BC¹⁰⁺ at a bond length of 0.5, lowest π state: a short moment bootstrap, with its complete proof

An electron moves around two fixed nuclei on the z axis: A, of charge 6, at z = −0.25, and B, of charge 5, at z = 0.25. Its distances are a from A and b from B. E is the lowest level with angular momentum 1 about the z axis. In atomic units, without the constant Coulomb energy between A and B,
  H = −∇²/2 + V, with V = −6/a − 5/b.
A large variational calculation gives a computed E, which guides the searches but is not used in the proofs. The task is to bound E from both sides without a basis set, by a proof that can be checked by hand.

Use the prolate spheroidal coordinates λ = 2(a + b) and μ = 2(a − b), and let p = λ² − μ², so that λ ≥ 1, −1 ≤ μ ≤ 1 and V = 4μ/p − 44λ/p. The lowest state is unique and has no nodes beyond those that its symmetry forces, so it is χ times a function of λ and μ, where χ = x + iy. As ∇²χ = 0, ∇²(χf) = χΔf, where Δf = ∇²f + 2∇χ·∇f/χ. Then
  |∇λ|² = 16(λ² − 1)/p, |∇μ|² = 16(1 − μ²)/p, ∇λ·∇μ = 0, Δλ = 64λ/p, Δμ = −64μ/p.

Let ψ be the lowest state, ⟨X⟩ the mean of X with weight |ψ|², and g = ∇ ln(ψ/χ). For any function f, ⟨f(H − E)⟩ = 0, which after integrating by parts reads
  ⟨f|g|²/2 + f(V − E) − Δf/4⟩ = 0.
For any vector field Y, integrating by parts gives
  ⟨Y·g + div Y/2⟩ = 0,
where div includes the weight |χ|², so that div(h∇v) = ∇h·∇v + hΔv. Here Y and ∇f must stay bounded near the charges, have no jumps, and grow at most like a power, so that no boundary term is left. The bootstrap keeps a few of these identities, forgets that they come from a wave function, and allows any probability distribution of the configuration and of g that satisfies them. The bound is the lowest energy of any allowed distribution. An identity that this distribution already satisfies can't improve it alone. One that it violates may not either, if other distributions tie with it. To prove a bound, add the identities with multipliers, so that f and Y become sums. Completing the square in g gives
  ⟨f(V − E) − Δf/4 + div Y/2 − |Y|²/(2f)⟩ ≤ 0, provided that f ≥ 0.
So if the function in these brackets is nowhere negative with E₀ in place of E, then (E − E₀)⟨f⟩ ≥ 0, and E ≥ E₀. “Proved” means that this was verified rigorously for all configurations by Bernstein subdivision. Proved bounds are rounded outwards, the window comes from the printed bounds, and its percentage is rounded up. Limits are for ε → 0⁺, and a vanishing probability can still add to a mean that is large there. The distributions are rounded, so they meet even the kept identities only to within about 3% of their terms.

Each round scans a list of 18 simple identities for single additions, taking each f with its matching Y. It also looks for groups, by adding all the identities up to some degree and, if they gain, dropping the least useful in turn. It sets aside additions that gain too little, are numerically doubtful, or would bring more than 6 new identities or 12 in all. Of the rest it keeps the one with the largest estimate of ln(old gap/new gap)/(n + 1), even if another has a better bound. Here n is the number of identities added, and the gap is to the computed E. Any other additions shown are picked afterwards, and only if their bounds are worse and don't nearly tie. The tests on the distributions also come afterwards, and play no part in the choice.

Start with (1) and (2):
  (1) f = 1: ⟨|g|²⟩/2 + 4⟨μ/p⟩ − 44⟨λ/p⟩ − E = 0.
  (2) Y = ∇λ: ⟨∇λ·g⟩ + 32⟨λ/p⟩ = 0.
With f = 1 and Y = 1.5∇λ, E ≥ −18 is proved.
The allowed distribution with the lowest energy is about this one (computed), which no wave function has:
  probability 1 at λ = 1/ε + 1, μ = 0 (far away, in the midplane), with g = −1.5∇λ
  probability 1.5ε at λ = 1, μ = ε − 1 (at A), with g = −1.5∇λ

Round 1. Some of the candidate identities, tested on this distribution with E = −18:
  (3) Y = ∇μ: ⟨∇μ·g⟩ − 32⟨μ/p⟩ = 0.
    Here the left side is 0 + 24.0 ≈ 24.0.
  (4) Y = λ∇μ: ⟨λ∇μ·g⟩ − 32⟨λμ/p⟩ = 0.
    Here the left side is 0 + 24.0 ≈ 24.0.
  (5) f = λ: ⟨λ|g|²⟩/2 − 16⟨λ/p⟩ − 44⟨λ²/p⟩ + 4⟨λμ/p⟩ − E⟨λ⟩ = 0.
    Here the left side tends to +∞.
  (6) Y = λ∇λ: ⟨λ∇λ·g⟩ + 40⟨λ²/p⟩ − 8⟨1/p⟩ = 0.
    Here the left side tends to −∞.
  (7) Y = μ∇μ: ⟨μ∇μ·g⟩ + 8⟨1/p⟩ − 40⟨μ²/p⟩ = 0.
    Here the left side is 0 + 6.0 − 30.0 ≈ −24.0.
Adding identities to those kept so far would give (computed):
  (3): E ≥ −15.1
  (4): E ≥ −16.1
  (5) and (6): E ≥ −16.8
  (7): E ≥ −12.6
Keep (7). With f = 1 and Y = 1.18∇λ − 0.44μ∇μ, E ≥ −12.63 is proved.
The allowed distribution with the lowest energy is about this one (computed), which no wave function has:
  probability 1 at λ = 2.16, μ = −0.48 (0.42 from A), with g = −1.18∇λ − 0.21∇μ

Round 2. Some of the candidate identities, tested on this distribution with E = −12.63:
  (8) Y = μ∇λ: ⟨μ∇λ·g⟩ + 32⟨λμ/p⟩ = 0.
    Here the left side is 7.49 − 7.48 ≈ 0.01.
  (3) as above.
    Here the left side is −0.58 + 3.46 ≈ 2.88.
  (5) as above.
    Here the left side is 20.0 − 7.8 − 46.3 − 0.9 + 27.3 ≈ −7.7.
  (6) as above.
    Here the left side is −33.7 + 42.1 − 1.8 ≈ 6.6.
  (4) as above.
    Here the left side is −1.26 + 7.48 ≈ 6.22.
Adding identities to those kept so far would give (computed):
  (8): no gain (meaning under about 1% of what is left to gain)
  (3): E ≥ −12.23
  (5) and (6): E ≥ −12.58
  (4): E ≥ −12.26
Keep (3). The optimum is near f = 1 and Y = 1.15∇λ + (0.142 − 0.315μ)∇μ.
The search goes on, and adds identities in three more rounds. A short proof is then sought for each round in turn, from the last back, and this is the latest round that gives one. The best bound proved along the way, by Bernstein subdivision, is E ≥ −12.048, with f = 1 + 0.006λ² + 0.041μ² and Y = (1.0487 + 0.064λ + 0.04μ²)∇λ + (0.1414 − 0.2762μ − 0.01μ²)∇μ.

For a short proof, settle for E₀ = −12.26. Try larger and larger scales for the multipliers, rounding them to whole numbers one at a time and optimizing the rest again. The shortest proof found has f = 100 and Y = 115∇λ + (14 − 32μ)∇μ. Then
  Δf = 0
  div Y = −64(8 − 115λ + 14μ − 40μ²)/p
  |Y|² = 211600(λ² − 1)/p + 16(1 − μ²)(14 − 32μ)²/p
  U = f(V − E₀) − Δf/4 + div Y/2 = 2(613p − 8(16 + 45λ + 3μ − 80μ²))/p
No term of f is negative, so it remains to show that 2fU ≥ |Y|². Multiply by D = λ² − μ², which is positive:
  2DU = −512 − 1440λ − 96μ + 2452λ² + 108μ²
  D|Y|² = −208464 − 14336μ + 211600λ² + 13248μ² + 14336μ³ − 16384μ⁴
  N = D(2fU − |Y|²) = 157264 − 144000λ + 4736μ + 33600λ² − 2448μ² − 14336μ³ + 16384μ⁴
N/(Df²) is lowest near λ = 2.2, μ = −0.31, so try simple squares, including some that are small there, along with factors that can't be negative in any configuration, and choose among them by linear programming:
  N = 960(11 − 5λ)² + 9600(2 − λ)² + 1184(1 + 3μ)²(1 − μ)² + 128μ²(1 − μ) + 104(1 − μ²)² + 1416 + 5624μ⁴
In the final forms, every term is a product of squares and of factors that are nonnegative in the allowed ranges, so N ≥ 0 everywhere, and E ≥ −12.26.

For an upper bound, try ψ = χP exp(−S), with S = αλ and P a polynomial. With the parameters optimized (computed), a constant polynomial gives −11.969.
For one more term in it, 10 candidates are tried. The best, and a few of those that do clearly worse, would give:
  λ: −11.972
  λ²μ²: −11.977
  μ: −11.995
Keep μ.
The other nine are tried for the next term, and are listed in the same way:
  μ⁴: −12.011
  μ²: −12.016
  λμ: −11.995
Keep μ².

Take S = 8λ/7 and P = 6 − μ + μ². By the variational principle E ≤ ⟨WP² + |∇P|²/2⟩/⟨P²⟩, where ⟨X⟩ is now the mean of X with weight |χ|² exp(−2S). Here
  W = V + ΔS/2 − |∇S|²/2 = 4(128 − 91λ + 49μ − 128λ²)/(49p)
  P² = 36 − 12μ + 13μ² − 2μ³ + μ⁴
  |∇P|²/2 = 8(1 − 4μ + 3μ² + 4μ³ − 4μ⁴)/p
The volume element times |χ|² is proportional to (1 − μ²)(λ² − 1)(λ² − μ²), with μ from −1 to 1 and λ from 1 to ∞. Every integrand is then a polynomial times exp(−kλ), and the integrals Aₙ of λⁿ exp(−kλ) obey Aₙ = A₀ + nAₙ₋₁/k.
With the exact means, ⟨P²⟩ ≈ 38.5409 and ⟨WP² + |∇P|²/2⟩ ≈ −463.089, which proves E ≤ −12.015.

Together, −12.26 ≤ E ≤ −12.015, a window of 0.245. The continuum for this symmetry starts at 0, so the state is bound, and the window is at most 2.1% of its binding energy.